Critical couplings of the tail 1/r⁵ + 4/r⁶ outside a hard core, from Birman–Schwinger traces

In the continuum in three dimensions, H = −∇² − g v(r) (ħ = 1, mass ½), with v(r) = 1/r⁵ + 4/r⁶ outside a hard core at r = 1, where the wavefunction vanishes. Bound states with ℓ = 0 appear at couplings g₁ < g₂ < …. Bound the first two from the sums Tₙ = Σⱼ gⱼ⁻ⁿ, then repeat for ℓ = 1 and for ℓ = 2.

Bounds are rounded outwards (lower ones down, upper ones up). Percentages come from the printed numbers.

At zero energy the decaying radial function is f/r, with f″ = −g v f and f(∞) = 1. It fits the core when the Jost function D(g) = f(1) vanishes. In f = Σ(−g)ⁿfₙ, with f₀ = 1, the step from v fₙ to fₙ₊₁ turns r^(−p) into r^(2−p)/((p − 2)(p − 1)). With D = Σ(−g)ⁿdₙ:

v f₀ = 1/r⁵ + 4/r⁶
f₁ = 1/(12r³) + 1/(5r⁴)
d₁ = 1/12 + 1/5 = 17/60 ≈ 0.2833333
v f₁ = 1/(12r⁸) + 8/(15r⁹) + 4/(5r¹⁰)
f₂ = 1/(504r⁶) + 1/(105r⁷) + 1/(90r⁸)
d₂ = 1/504 + 1/105 + 1/90 = 19/840 ≈ 0.02261905
v f₂ = 1/(504r¹¹) + 11/(630r¹²) + 31/(630r¹³) + 2/(45r¹⁴)
f₃ = 1/(45360r⁹) + 1/(6300r¹⁰) + 31/(83160r¹¹) + 1/(3510r¹²)
d₃ = 1/45360 + 1/6300 + 31/83160 + 1/3510 = 27193/32432400 ≈ 0.0008384517
v f₃ = 1/(45360r¹⁴) + 1/(4050r¹⁵) + 419/(415800r¹⁶) + 16/(9009r¹⁷) + 2/(1755r¹⁸)
f₄ = 1/(7076160r¹²) + 1/(737100r¹³) + 419/(87318000r¹⁴) + 1/(135135r¹⁵) + 1/(238680r¹⁶)
d₄ = 1/7076160 + 1/737100 + 419/87318000 + 1/135135 + 1/238680 ≈ 0.00001788626
d₅ ≈ 2.476538×10⁻⁷, d₆ ≈ 2.404091×10⁻⁹

Decimals are shown rounded, and later steps use unrounded values. D is the determinant Π(1 − g/gⱼ) of a positive kernel, so T₁ = d₁, T₂ = d₁T₁ − 2d₂, and so on by Newton's identities:

T₂ = 289/3600 − 19/420 = 883/25200 ≈ 0.03503968
T₃ = 15011/1512000 − 323/50400 + 27193/10810800 = 434921/72072000 ≈ 0.006034535
T₄ ≈ 0.001709785 − 0.0007925642 + 0.0002375613 − 0.00007154503 ≈ 0.001083237
T₅ ≈ 0.0001959713, T₆ ≈ 0.00003551209

Positivity means Tₙ^(−1/n) < g₁ < Tₙ₋₁/Tₙ. By Bonferroni's inequalities, the first zero of D cut off at order n is a lower bound for odd n and an upper one for even n. A validated node count gives 5.5158661 < g₁ < 5.5158662, and brackets give each printed bound's relative error, from the middle of that interval.

n | Tₙ^(−1/n) | Tₙ₋₁/Tₙ | zero at order n
1 | 3.52 (36%) | none | 3.52 (36%)
2 | 5.34 (3.2%) | 8.09 (47%) | none
3 | 5.492 (0.43%) | 5.81 (5.3%) | 5.37 (2.6%)
4 | 5.5121 (0.068%) | 5.571 (1.0%) | 5.529 (0.24%)
5 | 5.51520 (0.012%) | 5.528 (0.22%) | 5.51521 (0.012%)
6 | 5.51574 (0.0023%) | 5.5185 (0.048%) | 5.515893 (0.00049%)

Four traces also define a 2×2 Ritz problem, (T₁ − gT₂)(T₃ − gT₄) = (T₂ − gT₃)², or g² − 61.96601g + 312.8553 = 0. Its roots G₁ ≈ 5.54501 and G₂ ≈ 56.421 give g₁ ≤ 5.546, 1.8 times closer than T₃/T₄, and g₂ ≤ 56.5. Taking G₂⁻⁴ ≈ 9.87×10⁻⁸ out of T₄ raises that trace's bound from 5.51212 to g₁ ≥ 5.51225, which removes 3.5% of its error. Taking G₁⁻² ≈ 0.032523 out of T₂ gives g₂ ≥ 19.9, which is 18% below the node count's g₂ ≈ 24.387.

For ℓ = 1, the divisor is (p − 2)(p + 1):
v f₀ = 1/r⁵ + 4/r⁶
f₁ = 1/(18r³) + 1/(7r⁴)
d₁ = 1/18 + 1/7 = 25/126 ≈ 0.1984127
v f₁ = 1/(18r⁸) + 23/(63r⁹) + 4/(7r¹⁰)
f₂ = 1/(972r⁶) + 23/(4410r⁷) + 1/(154r⁸)
d₂ = 1/972 + 23/4410 + 1/154 = 33367/2619540 ≈ 0.01273773
v f₂ = 1/(972r¹¹) + 1111/(119070r¹²) + 1327/(48510r¹³) + 2/(77r¹⁴)
f₃ = 1/(104976r⁹) + 1111/(15479100r¹⁰) + 1327/(7470540r¹¹) + 1/(6930r¹²)
d₃ = 1/104976 + 1111/15479100 + 1327/7470540 + 1/6930 ≈ 0.0004032314
d₄ ≈ 7.598523×10⁻⁶
T₂ = 625/15876 − 33367/1309770 = 36391/2619540 ≈ 0.01389213
T₃ = 181955/66012408 − 166835/66012408 + 570962011/471988717200 ≈ 0.001438742
T₄ ≈ 0.0002854647 − 0.0001769543 + 0.00008000623 − 0.00003039409 ≈ 0.0001581225
Then g² − 89.88195g + 729.9706 = 0, so 8.918 ≤ g₁ ≤ 9.029 and, from T₂, 24.8 ≤ g₂ ≤ 80.9.

For ℓ = 2, the divisor is (p − 2)(p + 3):
v f₀ = 1/r⁵ + 4/r⁶
f₁ = 1/(24r³) + 1/(9r⁴)
d₁ = 1/24 + 1/9 = 11/72 ≈ 0.1527778
v f₁ = 1/(24r⁸) + 5/(18r⁹) + 4/(9r¹⁰)
f₂ = 1/(1584r⁶) + 5/(1512r⁷) + 1/(234r⁸)
d₂ = 1/1584 + 5/1512 + 1/234 = 3551/432432 ≈ 0.008211696
v f₂ = 1/(1584r¹¹) + 97/(16632r¹²) + 43/(2457r¹³) + 2/(117r¹⁴)
f₃ = 1/(199584r⁹) + 97/(2494800r¹⁰) + 43/(432432r¹¹) + 1/(11934r¹²)
d₃ = 1/199584 + 97/2494800 + 43/432432 + 1/11934 = 83483/367567200 ≈ 0.0002271231
d₄ ≈ 3.837566×10⁻⁶
T₂ = 121/5184 − 3551/216216 = 35897/5189184 ≈ 0.006917658
T₃ = 35897/33965568 − 3551/2830464 + 83483/122522400 ≈ 0.0004836691
T₄ ≈ 0.000073893886 − 0.000056805702 + 0.000034699362 − 0.000015350263 ≈ 0.00003643728
Then g² − 122.5359g + 1436.693 = 0, so 12.871 ≤ g₁ ≤ 13.14 and, from T₂, 29.8 ≤ g₂ ≤ 109.5.

In these two cases node counts give g₁ ≈ 8.9326 and 12.911, and g₂ ≈ 31.625 and 39.398, so g₂/g₁ goes from 4.42 to 3.54 and 3.05. Bargmann's 1/T₁ now falls short of g₁ by 44% and 49%, and T₂^(−1/2) by 5.0% and 6.9%. Since 13.14 < 19.9, the first ℓ = 2 level binds before the second ℓ = 0 level.